Zero-point energy of ⁴⁰Ca³⁵Cl from local energies

The ²Σ⁺ state of ⁴⁰Ca³⁵Cl, not rotating and with electron spin ignored, is modelled in cm⁻¹ on the whole line by

H = −1.528 d²/dx² + V, V = 21590y² + 500y³ + 1200y⁴, y = 1 − e⁻ˣ < 1.

Here x = 1.3(r − 2.476) for a bond length r in Å, and the reduced mass 18.65 u gives the kinetic coefficient K = 1.528. V was fitted to CCSD(T)/def2-TZVPP energies from 2.19 to 2.83 Å (rms error 1 cm⁻¹ about its unrounded minimum) and made to keep a single well outside that range; the rounded numbers define H.

Enclose the lowest eigenvalue E₀, and test the spectroscopic formulas for ⁴⁰Ca³⁵Cl against it. All claims are about this model, not about experiment.

Bounds, including any figure marked "at least", are rounded outwards (lower ones down, upper ones up). Slacks and percentages come from the printed numbers.

Expanding, V = 21590(x² − 0.9768x³ + 0.6042x⁴ + …). Perturbation theory then gives levels Y₀₀ + ωₑ(v + ½) − ωₑxₑ(v + ½)², with ωₑ = 2√(1.528·21590) = 363.260347, ωₑxₑ = 1.349064 and Dunham's constant Y₀₀ = 0.027245.

A Morse curve D(y − η)² has levels (2v + 1)√(KD)(1 − η) − K(v + ½)². With D = 21550 and η = −6×10⁻⁵, V minus that curve is about −7.758×10⁻⁵ − 2.586y + 40y² + 500y³ + 1200y⁴, which is at least −0.033 (lowest at y = 0.022). So

E₀ ≥ √(1.528·21550)·1.00006 − 1.528/4 − 0.033 ≥ 181.05.

For A = d/dx + W(y), H = K A†A + U with U = V − KW² + K(1 − y)dW/dy, so E₀ ≥ min U. A linear W repeats the Morse comparison. A term wy² in W would cancel the 500y³ at w ≈ 1.38, and keeps U bounded below for |w| < √(1200/1.528) = 28.0. Take

W = −0.48843 + 118.89y + 1.37y²,
U ≈ 181.2994 − 0.01698y − 10.17y² + 2.241y³ + 1197y⁴.

U has minima 181.2783 at y = −0.065 and 181.2773 at y = 0.065, so E₀ ≥ 181.277. That removes 84% of the Morse bound's slack. It is still 0.043 under the best upper bound below, 181.3199483. In an uncertified grid solution the discarded K⟨A†A⟩ accounts for 2.7×10⁻⁵ cm⁻¹, and the rest is the mean of U above the bound.

From above, take φ = exp(−118.52x − 119e⁻ˣ). Integrating by parts, 238⟨yⁿ⁺¹⟩ = (0.96 − n)⟨yⁿ⟩ + n⟨yⁿ⁻¹⟩, so ⟨y⟩ = 0.004034, ⟨y²⟩ = 0.0042010028, ⟨y³⟩ = 1.554×10⁻⁵ and ⟨y⁴⟩ = 5.2821×10⁻⁵. The kinetic energy is 1.528·118.52/2, and

E₀ ≤ ⟨H⟩ ≈ 90.549280 + 90.699649 + 0.007769 + 0.063385, at most 181.32009.

The local energy Hφ/φ ≈ 181.48 − 7.273y − 48.01y² + 500y³ + 1200y⁴ has variance σ² = 0.13032. Also V ≥ 21570(y + 0.0002)² − 1, which puts E₁ above 540.3. Temple's inequality, E₀ ≥ ⟨H⟩ − σ²/(E₁ − ⟨H⟩), then lowers ⟨H⟩ by 0.13032/(540.3 − 181.32009) ≈ 0.000363, to E₀ ≥ 181.31972.

Now multiply φ by a polynomial F(y). Any positive ψ gives Barta's bound E₀ ≥ min Hψ/ψ, which is the factorization with W = −ψ′/ψ; a linear program chooses F for it. Temple's bound uses the F of lowest energy (Ritz's). Each slack is the distance below 181.3199483, relative to the anharmonic shift |E₀ − ωₑ/2| = 0.310.

degree ≤ | Barta | slack | Temple | slack | Ritz (upper) | time
0 | 174.70 | 2140% | 181.31972 | 0.074% | 181.32009 | 200 ms
2 | 181.12 | 64% | 181.31977 | 0.058% | 181.320039 | 400 ms
4 | 181.262 | 19% | 181.3199472 | 0.00035% | 181.3199485 | 500 ms
6 | 181.3179 | 0.66% | 181.3199482 | 3.2×10⁻⁵% | 181.3199483 | 700 ms
8 | 181.319905 | 0.014% | 181.3199482 | 3.2×10⁻⁵% | 181.3199483 | 2.1 s

Barta's certificate for degree ≤ 6 is F = 1 + 0.008676y + 0.05315y² − 0.4145y³ − 1.145y⁴ − 0.79y⁵ + 1.29y⁶. Its local energy dips to 181.31801 at y = −0.127, 181.31797 at y = −0.011 and 181.31793 at y = 0.098, while φ has an rms width of 0.065 in y. Sturm's theorem shows that neither F nor (H − 181.3179)(Fφ)/φ has a root with y ≤ 1.

Barta's bound passes Temple's for φ alone at degree 8. For ⁴⁰Ca³⁵Cl the best enclosure is 181.3199482 ≤ E₀ ≤ 181.3199483 cm⁻¹. Hence ωₑ/2 = 181.630 is too high by at least 0.31, ωₑ/2 − ωₑxₑ/4 = 181.2929 is too low by at least 0.027 and ωₑ/2 − ωₑxₑ/4 + Y₀₀ = 181.320153 is too high by at least 0.00020.

Gaps and ratios use the printed bounds unless stated. Intermediate decimals and uncertified values are each rounded from full precision. The final lower bound is the table's at degree 6, and the worked certificates are lower rungs.